The hyperfine ground state of a copper complex with 18 nuclei

A spin 1/2, S₁, has H = Σ A S₁·I (model values, MHz) with 1 × ⁶³Cu (I = 3/2, A = 40), 2 × ¹⁴N (I = 1, A = 30), 8 × ³⁵Cl (I = 3/2, A = 24), 4 × ³⁵Cl (I = 3/2, A = 12), 1 × ¹H (I = 1/2, A = 2) and 2 × ¹⁴N (I = 1, A = −5). Bound the lowest energy E₀.

Bounds are rounded outwards (lower ones down, upper ones up), term by term in the sums for δ. Errors come from the printed bounds.

E₀ is at least the sum of the minima of H's parts, and for spins a ≤ b a dot product lies between −a(b+1) and ab. Nucleus by nucleus, E₀ ≥ −40×(1/2)×(3/2 + 1) − 2×30×(1/2)×(1 + 1) − 8×24×(1/2)×(3/2 + 1) − 4×12×(1/2)×(3/2 + 1) − 2×(1/2)×(1/2 + 1) − 2×5×(1/2)×1 = −416.5.

Call the groups' total spins S₂ to S₇. A star of bonds has no sign problem, so by Perron–Frobenius the ground state has each at its largest size, K = 3/2 for S₂, 2×1 = 2 for S₃, 8×3/2 = 12 for S₄, 4×3/2 = 6 for S₅, 1/2 for S₆ and 2×1 = 2 for S₇. Lieb–Mattis gives its total spin, S = |3/2 + 2 + 12 + 6 + 1/2 − 2 − 1/2| = 39/2. The collinear state gives E₀ ≤ −(1/2)×(40×3/2 + 30×2 + 24×12 + 12×6 + 2×1/2 + 5×2) = −245.5, and group by group E₀ ≥ −40×(1/2)×(3/2 + 1) − 30×(1/2)×(2 + 1) − 24×(1/2)×(12 + 1) − 12×(1/2)×(6 + 1) − 2×(1/2)×(1/2 + 1) − 5×(1/2)×2 = −299.5.

Slice the couplings into nested layers, each with one coupling to a sum of spins S(…):
  10 S₁·S₂ ≥ −10×(1/2)×(3/2 + 1) = −12.5
  6 S₁·S(2,3) ≥ −6×(1/2)×(7/2 + 1) = −13.5
  12 S₁·S(2,3,4) ≥ −12×(1/2)×(31/2 + 1) = −99
  10 S₁·S(2,3,4,5) ≥ −10×(1/2)×(43/2 + 1) = −112.5
  2 S₁·S(2…6) ≥ −2×(1/2)×(22 + 1) = −23
  −5 S₁·S₇ ≥ −5×(1/2)×2 = −5
So E₀ ≥ −265.5.

The negative couplings give at least −5, and the positive ones can be treated better. For spin 1/2 and A > 0 the ground state has every group up and the central spin down, mixed with single flip-flops. Its energy is −ΣAK/2 − δ, where the secular equation reads δ = Σ A²K/(2ΣAK + 2δ − A). Here 2ΣAK = 962 and A²K = 40²×3/2 = 2400, 30²×2 = 1800, 24²×12 = 6912, 12²×6 = 864, 2²×1/2 = 2. The right side falls with δ, so upper and lower bounds alternate, starting from half the largest A:
  δ ≤ 20 gives δ ≥ 2400/962 + 1800/972 + 6912/978 + 864/990 + 2/1000 ≥ 2.49 + 1.85 + 7.06 + 0.87 + 0.002 = 12.272
  δ ≥ 12.272 gives δ ≤ 2400/946.544 + 1800/956.544 + 6912/962.544 + 864/974.544 + 2/984.544 ≤ 2.54 + 1.89 + 7.19 + 0.89 + 0.003 = 12.513
  δ ≤ 12.513 gives δ ≥ 2400/947.026 + 1800/957.026 + 6912/963.026 + 864/975.026 + 2/985.026 ≥ 2.534 + 1.88 + 7.177 + 0.886 + 0.002 = 12.479
  δ ≥ 12.479 gives δ ≤ 2400/946.958 + 1800/956.958 + 6912/962.958 + 864/974.958 + 2/984.958 ≤ 2.535 + 1.881 + 7.178 + 0.887 + 0.003 = 12.484
So E₀ ≥ −5 − (962/4 + 12.484) = −257.984.

From above, couple spins of sizes a and b to c (a ⊗ b → c), step by step. In a coupled state Sᵢ acts as gᵢS(X) (projection theorem), with g = 1 at first. Joining X to Y adds the energy G times the product S(X)·S(Y), where G = Σ A gᵢgⱼ over the bonds between them:
  Align S(1,7) to 5/2: g = 1/5 for spin 1/2 and 4/5 for spin 2, inner bonds −5×1 = −5.
  Align S(2,3,4,5) to 43/2: g = 3/43 for spin 3/2, 4/43 for spin 2, 12/43 for spin 6 and 24/43 for spin 12.
  S(1,7) with S(2,3,4,5), 5/2 ⊗ 43/2 → 19: product (380 − 8.75 − 483.75)/2 = −56.25, G = 40×(3/43)×(1/5) + 30×(4/43)×(1/5) + 24×(1/5)×(24/43) + 12×(1/5)×(12/43) = 192/43, energy −10800/43; g scales by (8.75 − 56.25)/380 = −1/8 and 9/8.
  S(1…5,7) with S₆, 19 ⊗ 1/2 → 39/2: product (399.75 − 380 − 0.75)/2 = 9.5, G = 2×(−1/40) = −0.05, energy −0.475.
So E₀ ≤ −5 − 10800/43 − 0.475 < −256.63, with S = 39/2.

Diagonalizing 292 states certifies −257.958 ≤ E₀ ≤ −257.957 MHz. Measured from the upper end, and relative to the 12.457 that it gains below the collinear state, the errors are 1273% for nuclei, 333% for groups, 61% for layers, 0.22% for δ and 11% for the coupled state. At total Sᶻ = 39/2, ⟨Sᶻ⟩ ≈ −0.472 for S₁, 1.486 for S₂, 1.986 for S₃, 11.926 for S₄, 5.976 for S₅, 0.500 for S₆ and −1.901 for S₇, which add up to it apart from rounding.